Weighted cluster bounds for the ionic Hubbard model on the three-leg ladder at n = 5/3

Spin-½ electrons move on an infinite one-dimensional lattice with sites A, B, C, D, E and F in each cell. Each cell's bonds, with the far end's cell offset in brackets, are of four types:
  α (legs): A–D, C–F, D–A(1), F–C(1), with t = 1
  β (legs): B–E, E–B(1), with t = 1
  γ (rungs): A–B, B–C, with t = 0.5
  δ (rungs): D–E, E–F, with t = 0.5
Coordination numbers are 3 for A, C, D and F, and 4 for B and E.

  H = −Σ_bonds t T_ij + Σ_sites [U d_i + ε n_i],

with T_ij = Σ_σ (c†_iσ c_jσ + h.c.), n_i = n_i↑ + n_i↓ and d_i = n_i↑ n_i↓. Here U = 4; ε = 1 on A, C and E; ε = −1 on B, D and F. There are n = 5/3 electrons per site, or 10 per cell, and e is the ground-state energy per site. How well do clusters of 2 to 7 sites, and stars, bound e from below?

Bounds are rounded outwards (lower ones down, upper ones up), and levels are rounded down unless marked “about”. Unless stated otherwise, gaps and percentages come from the printed numbers.

Single bonds. Sharing each site's terms equally among its bonds writes H − μ Σ n_i, with μ = 6.5, as a sum of two-site operators h.
  α, 4 per cell (1 = A, 2 = D): h = −T_12 + (4/3)(d_1 + d_2) − (11/6) n_1 − 2.5 n_2. With N = 0 to 4 electrons the lowest levels are 0, −13/6 − (1/3)√10 ≥ −3.2208, −5.8299, −31/6 − (1/3)√10 ≥ −6.2208 and −6.
  β, 2 per cell (1 = B, 2 = E): h = −T_12 + (d_1 + d_2) − 1.875 n_1 − 1.375 n_2. The levels are 0, −1.625 − 0.25√17 ≥ −2.6558, −4.8486, −3.875 − 0.25√17 ≥ −4.9058 and −4.5.
  γ, 2 per cell (1 = A, 2 = B): h = −0.5 T_12 + (4/3) d_1 + d_2 − (11/6) n_1 − 1.875 n_2. The levels are 0, −89/48 − (1/48)√577 ≥ −2.3547, −4.2890, −211/48 − 0.0625√73 ≥ −4.9299 and −61/12.
  δ, 2 per cell (1 = D, 2 = E): h = −0.5 T_12 + (4/3) d_1 + d_2 − 2.5 n_1 − 1.375 n_2. The levels are 0, −1.9375 − 0.0625√145 ≥ −2.6901, −4.5916, −223/48 − (1/48)√937 ≥ −5.2836 and −65/12.
A cell has ⟨Σ n_i⟩ = 10, so e ≥ [4 × (−6.2208) + 2 × (−4.9058) + 2 × (−5.0834) + 2 × (−5.4167) + 6.5 × 10]/6 ≥ 1.5508.

Stars. Give each site its own terms, with μ = 5.2, and half of each of its bonds. Its neighbours then enter through a single orbital 2, with hopping ½√(Σt²).
  A and C: Σt² = 2 × 1² + 0.5², so h = −0.75 T_12 + 4 d_1 − 4.2 n_1, with lowest level −5.4637 at N = 2.
  B: Σt² = 2 × 1² + 2 × 0.5², so h = −√0.625 T_12 + 4 d_1 − 6.2 n_1, with lowest level −8.8903 at N = 2.
  D and F: Σt² = 2 × 1² + 0.5², so h = −0.75 T_12 + 4 d_1 − 6.2 n_1, with lowest level −8.8466 at N = 2.
  E: Σt² = 2 × 1² + 2 × 0.5², so h = −√0.625 T_12 + 4 d_1 − 4.2 n_1, with lowest level −5.5312 at N = 2.
So e ≥ [2 × (−5.4637) − 8.8903 + 2 × (−8.8466) − 5.5312 + 5.2 × 10]/6 ≥ 1.4929.

Upper bounds come from trial states. Uncorrelated sites, filled at random so as to minimize just the on-site terms, have energy 7/3. A Hartree–Fock state (local spins up to 0.22, a net spin of 0.05 per site) gives e ≤ 1.9594. Matrix-product states of bond dimension 16, 40 and 100 give e ≤ 1.9408, 1.9278 and 1.9216. A gap is the distance from a lower bound to 1.9216, relative to the energy 7/3 − 1.9216 ≈ 0.4117 gained over the uncorrelated sites.

Anderson's clusters. Averaging a ground state over the lattice's symmetries keeps its energy and gives equivalent terms equal means. The equivalent sites are A ~ C and D ~ F. So if a cluster operator h has the same total coefficient, for each type of term, as one cell of H − μ Σ n_i, then 6e − 10μ = ⟨h⟩, which is at least the lowest level λ of h over all sectors of particle number and Sᶻ. Each bound has its own best μ, and a cluster's means refer to a mixture of the lowest states of h with the right density. Several clusters (I, II, …) may share h, and then their λ add. In equal sharing, each of them counts once for every symmetric copy that it has per cell. The table gives the lower bound on e when each total is shared equally, and when the shares are optimized. Sites are named by position, so B1 is site B of cell 1.
row | sites | shape | bonds | largest sector | equal weights | optimized | gap | seconds
(a) | A0 B0 D0; B0 D0 E0 | path; path | 1α 1γ; 1β 1δ | 9 | 1.6125 | 1.7083 | 52% | 0.1
(b) | A0 B0 D0 E0 | 4-ring | 1α 1β 1γ 1δ | 36 | 1.7631 | 1.7631 | 38% | <0.1
(c) | A0 B0 D0 E0 A1 | 4-ring, one dangling site | 2α 1β 1γ 1δ | 100 | 1.7684 | 1.7749 | 36% | 0.1
(d) | A0 B0 D0 E0 A1 B1 | two 4-rings | 2α 2β 2γ 1δ | 400 | 1.7814 | 1.7814 | 34% | 0.2
(e) | A0 D0 E0 A1 B1 D1 | 4-ring, two dangling sites | 3α 1β 1γ 1δ | 400 | 1.7118 | 1.7758 | 35% | 0.4
(f) | A0 B0 D0 E0 A1 B1 D1 | two 4-rings, one dangling site | 3α 2β 2γ 1δ | 1225 | 1.7708 | 1.8115 | 27% | 2
(g) | A0 B0 D0 E0 F0 A1 B1 | two 4-rings, one dangling site | 2α 2β 2γ 2δ | 1225 | 1.6841 | 1.8024 | 29% | 0.9
With equal weights (e), (f) and (g) each lose to some smaller cluster.

Number the sites as listed, from 1. Row (a) has bonds α 13, γ 12 in I and β 13, δ 23 in II. Its optimized weights, at μ = 6.74, round to
  h on I = −4 T_13 − T_12 + 8 d_1 + 2.33 d_2 + 2.86 d_3 − 11.48 n_1 − 3.54 n_2 − 8.88 n_3.
  h on II = −2 T_13 − T_23 + 1.67 d_1 + 5.14 d_2 + 4 d_3 − 4.2 n_1 − 6.6 n_2 − 5.74 n_3.
With 0, 1, 2, … electrons the lowest levels are about 0.00, −14.45, −26.21, −30.24, −33.58, −34.612, −34.610 on I; 0.00, −7.74, −14.55, −19.59, −21.84, −22.538, −22.27 on II. The proved minima give e ≥ [−34.6121 − 22.5382 + 6.74 × 10]/6 ≥ 1.7082. Keeping more decimals of the minima gives 1.7083.

Row (c) has bonds α 13 35, β 24, γ 12, δ 34. Its optimized weights, at μ = 6.4, round to
  h = −2.19 T_13 − 1.81 T_35 − 2 T_24 − T_12 − T_34 + 5.85 d_1 + 2.15 d_5 + 4 d_2 + 8 d_3 + 4 d_4 − 7.6 n_1 − 3.2 n_5 − 7.4 n_2 − 14.8 n_3 − 5.4 n_4.
The levels are about 0.00, −15.77, −26.73, −35.02, −41.69, −47.14, −50.09, −52.29, −53.351, −53.347, −52.80. The proved minimum gives e ≥ [−53.3512 + 6.4 × 10]/6 = 1.7748. A separate certificate, not shown, has less rounded coefficients, and its own minimum over all particle numbers gives 1.7749.

Row (e) has bonds α 12 24 46, β 35, γ 45, δ 23. Its optimized weights, at μ = 5.92, round to
  h = −1.39 T_12 − 2.08 T_24 − 0.53 T_46 − 2 T_35 − T_45 − T_23 + 1.55 d_1 + 6.45 d_4 + 4 d_5 + 7.77 d_2 + 0.23 d_6 + 4 d_3 − 1.88 n_1 − 7.96 n_4 − 6.92 n_5 − 13.38 n_2 − 0.46 n_6 − 4.92 n_3.
The levels are about 0.00, −14.36, −24.78, −32.52, −38.64, −43.50, −45.93, −47.38, −48.05, −48.37, −48.545, −48.04, −47.04. The proved minimum gives e ≥ [−48.5452 + 5.92 × 10]/6 = 1.7758.

Row (f) has bonds α 13 35 57, β 24 46, γ 12 56, δ 34. In its certificate, at μ = 5.43, h is the sum over rows of the coefficient times the average of the operators.
operators | equal share | mean at equal shares (uncertified) | optimized coefficient, rounded
T_ij on α bonds, total −4:
  T_13 | 1/3 | 0.64 | −1.35
  T_35 | 1/3 | 0.74 | −1.76
  T_57 | 1/3 | 0.42 | −0.89
T_ij on β bonds, total −2:
  T_24 | 1/2 | 0.60 | −0.78
  T_46 | 1/2 | 0.58 | −1.22
T_ij on γ bonds, total −1:
  T_12 | 1/2 | 0.47 | −0.15
  T_56 | 1/2 | 0.50 | −0.85
d_i on A and C, total 8:
  d_1 | 1/2 | 0.66 | 2.18
  d_5 | 1/2 | 0.48 | 5.82
d_i on B, total 4:
  d_2 | 1/2 | 0.82 | 0.99
  d_6 | 1/2 | 0.83 | 3.01
d_i on D and F, total 8:
  d_3 | 1/2 | 0.68 | 7.53
  d_7 | 1/2 | 0.92 | 0.47
n_i on A and C, total −8.86:
  n_1 | 1/2 | 1.65 | −2.16
  n_5 | 1/2 | 1.47 | −6.7
n_i on B, total −6.43:
  n_2 | 1/2 | 1.81 | −1.51
  n_6 | 1/2 | 1.83 | −4.92
n_i on D and F, total −12.86:
  n_3 | 1/2 | 1.67 | −11.83
  n_7 | 1/2 | 1.91 | −1.03
The terms that leave no choice add −T_34 + 4 d_4 − 4.43 n_4.
The levels are about 0.00, −12.67, −21.38, −27.06, −31.78, −36.01, −38.60, −40.29, −41.74, −42.91, −43.27, −43.436, −43.430, −42.49, −41.16. The proved minimum gives e ≥ [−43.4363 + 5.43 × 10]/6 ≥ 1.8106. A separate certificate with less rounded coefficients gives 1.8115. Equal weights let ⟨T_35⟩ exceed ⟨T_57⟩ by 0.32, and the optimum brings both to about 0.55.

Reweighting (f) gains 0.0407, or 27% of its gap at equal weights. By the unrounded bounds of separate runs, reweighting only n_i gives 85% of that gain, only d_i gives 82% and only T_ij gives 37%. Reweighting all but n_i gives 86%, all but d_i gives 92% and all but T_ij gives 90%.

The gap 0.1101 of (f) splits among the terms of H by the difference of their uncertified means:
term | coefficient per site | mean in the bound | in the best trial state | part of the gap
T_ij on α bonds | −2/3 | 0.547 | 0.505 | 0.028
T_ij on β bonds | −1/3 | 0.612 | 0.473 | 0.046
T_ij on γ bonds | −1/6 | 0.533 | 0.405 | 0.021
T_ij on δ bonds | −1/6 | 0.582 | 0.393 | 0.032
d_i on A and C | 4/3 | 0.569 | 0.518 | −0.068
d_i on B | 2/3 | 0.806 | 0.808 | 0.001
d_i on D and F | 4/3 | 0.802 | 0.817 | 0.020
d_i on E | 2/3 | 0.499 | 0.561 | 0.041
n_i on A and C | 1/3 | 1.561 | 1.510 | −0.017
n_i on B | −1/6 | 1.801 | 1.803 | −0.0003
n_i on D and F | −1/3 | 1.798 | 1.814 | −0.005
n_i on E | 1/6 | 1.483 | 1.550 | 0.011

Result: 1.8115 ≤ e ≤ 1.9216, a gap of 27%. The lower bound comes from the separate certificate for row (f). The best mean-field energy found, 1.9594, is too high by 0.0378 to 0.1479.